Testing seven moments of three qubits

X, Y, Z are Pauli matrices. Does any state have these means?
  (a) ⟨X₁X₂⟩ = 0, ⟨X₁X₃⟩ = 0.3, ⟨X₂X₃⟩ = −0.3, ⟨Y₁Y₃⟩ = −0.9, ⟨Z₁Z₃⟩ = 0.5, ⟨X₁Z₂Z₃⟩ = 0.9, ⟨Z₁Z₂X₃⟩ = −0.9
  (b) ⟨X₁X₂⟩ = 0.4, ⟨X₁X₃⟩ = 0.4, ⟨X₂X₃⟩ = 0.2, ⟨Y₁Y₃⟩ = 0.4, ⟨Z₁Z₃⟩ = −0.8, ⟨X₁Z₂Z₃⟩ = 0, ⟨Z₁Z₂X₃⟩ = 0.4
  (c) ⟨X₁X₂⟩ = 0.8, ⟨X₁X₃⟩ = −0.6, ⟨X₂X₃⟩ = −0.4, ⟨Y₁Y₃⟩ = 0, ⟨Z₁Z₃⟩ = −0.4, ⟨X₁Z₂Z₃⟩ = 0, ⟨Z₁Z₂X₃⟩ = −0.8
  (d) ⟨X₁X₂⟩ = 0.1, ⟨X₁X₃⟩ = −0.1, ⟨X₂X₃⟩ = −0.5, ⟨Y₁Y₃⟩ = −0.1, ⟨Z₁Z₃⟩ = −0.8, ⟨X₁Z₂Z₃⟩ = −0.5, ⟨Z₁Z₂X₃⟩ = 0.1

(a) For A = x₁ + x₂·X₁X₂ + x₃·iY₁Z₂ + x₄·X₁X₃ + x₅·Z₁Z₃ with real x, every state has ⟨A†A⟩ = xᵀMx ≥ 0. Here Mᵢⱼ is the real part of ⟨Oᵢ†Oⱼ⟩, for the operators O in A:
  M₁₁ = 1; M₁₂ = ⟨X₁X₂⟩; M₁₃ = 0; M₁₄ = ⟨X₁X₃⟩; M₁₅ = ⟨Z₁Z₃⟩
  M₂₂ = 1; M₂₃ = 0; M₂₄ = ⟨X₂X₃⟩; M₂₅ = 0
  M₃₃ = 1; M₃₄ = −⟨Z₁Z₂X₃⟩; M₃₅ = ⟨X₁Z₂Z₃⟩
  M₄₄ = 1; M₄₅ = −⟨Y₁Y₃⟩
  M₅₅ = 1
With the given numbers, M = [[1, 0, 0, 0.3, 0.5], [0, 1, 0, −0.3, 0], [0, 0, 1, 0.9, 0.9], [0.3, −0.3, 0.9, 1, 0.9], [0.5, 0, 0.9, 0.9, 1]]. No principal 2 × 2 minor is negative. Completing squares,
  10xᵀMx = (1/10)(10x₂ − 3x₄)² + (1/10)(10x₁ + 3x₄ + 5x₅)² + (3/10)(6x₃ + 5x₄ + 5x₅)² + (7/10)x₄² − (4/5)x₃².

The squared forms are independent, so a negative coefficient makes xᵀMx negative for some x, and no state has these means. For example, A = 2 + 4iY₁Z₂ − X₁X₃ − 3Z₁Z₃ demands 30 − 4⟨X₁X₃⟩ − 12⟨Z₁Z₃⟩ + 8⟨Z₁Z₂X₃⟩ − 24⟨X₁Z₂Z₃⟩ − 6⟨Y₁Y₃⟩ ≥ 0, but 30 − 4·0.3 − 12·0.5 + 8·(−0.9) − 24·0.9 − 6·(−0.9) = −0.6.

(b) With the given numbers, M = [[1, 0.4, 0, 0.4, −0.8], [0.4, 1, 0, 0.2, 0], [0, 0, 1, −0.4, 0], [0.4, 0.2, −0.4, 1, −0.4], [−0.8, 0, 0, −0.4, 1]]. Completing squares,
  5xᵀMx = (1/5)(5x₃ − 2x₄)² + (1/5)(2x₁ + 5x₂ + x₄)² + (1/5)(−4x₁ − 2x₄ + 5x₅)² + x₁² + (16/5)x₄².

No square has a negative coefficient, which proves nothing by itself. But the means are those of |↑↑↑⟩ + 2|↑↑↓⟩ + |↑↓↓⟩ + 2|↓↓↑⟩ (with Z = 1 on ↑), of squared norm 10.

(c) With the given numbers, M = [[1, 0.8, 0, −0.6, −0.4], [0.8, 1, 0, −0.4, 0], [0, 0, 1, 0.8, 0], [−0.6, −0.4, 0.8, 1, 0], [−0.4, 0, 0, 0, 1]]. Completing squares,
  5xᵀMx = (1/5)(5x₃ + 4x₄)² + (1/5)(−2x₁ + 5x₅)² + (1/5)(4x₁ + 5x₂ − 2x₄)² + (1/25)(5x₁ − 7x₄)² − (24/25)x₄².

No state has these means: A = 2 − X₁X₂ − 2iY₁Z₂ + 2X₁X₃ + Z₁Z₃ demands 14 − 4⟨X₁X₂⟩ + 8⟨X₁X₃⟩ + 4⟨Z₁Z₃⟩ − 4⟨X₂X₃⟩ + 8⟨Z₁Z₂X₃⟩ − 4⟨X₁Z₂Z₃⟩ − 4⟨Y₁Y₃⟩ ≥ 0, but 14 − 4·0.8 + 8·(−0.6) + 4·(−0.4) − 4·(−0.4) + 8·(−0.8) = −0.4.

(d) With the given numbers, M = [[1, 0.1, 0, −0.1, −0.8], [0.1, 1, 0, −0.5, 0], [0, 0, 1, −0.1, −0.5], [−0.1, −0.5, −0.1, 1, 0.1], [−0.8, 0, −0.5, 0.1, 1]]. Completing squares,
  10xᵀMx = (1/10)(x₁ + 10x₂ − 5x₄)² + (1/10)(10x₃ − x₄ − 5x₅)² + (1/30)(−16x₁ + x₄ + 15x₅)² + (1/1230)(41x₁ + x₄)² + (302/41)x₄².

The means pass, and are those of |↑↑↑⟩ + |↑↑↓⟩ − 4|↑↓↓⟩ − |↓↑↑⟩ + |↓↓↓⟩, of squared norm 20.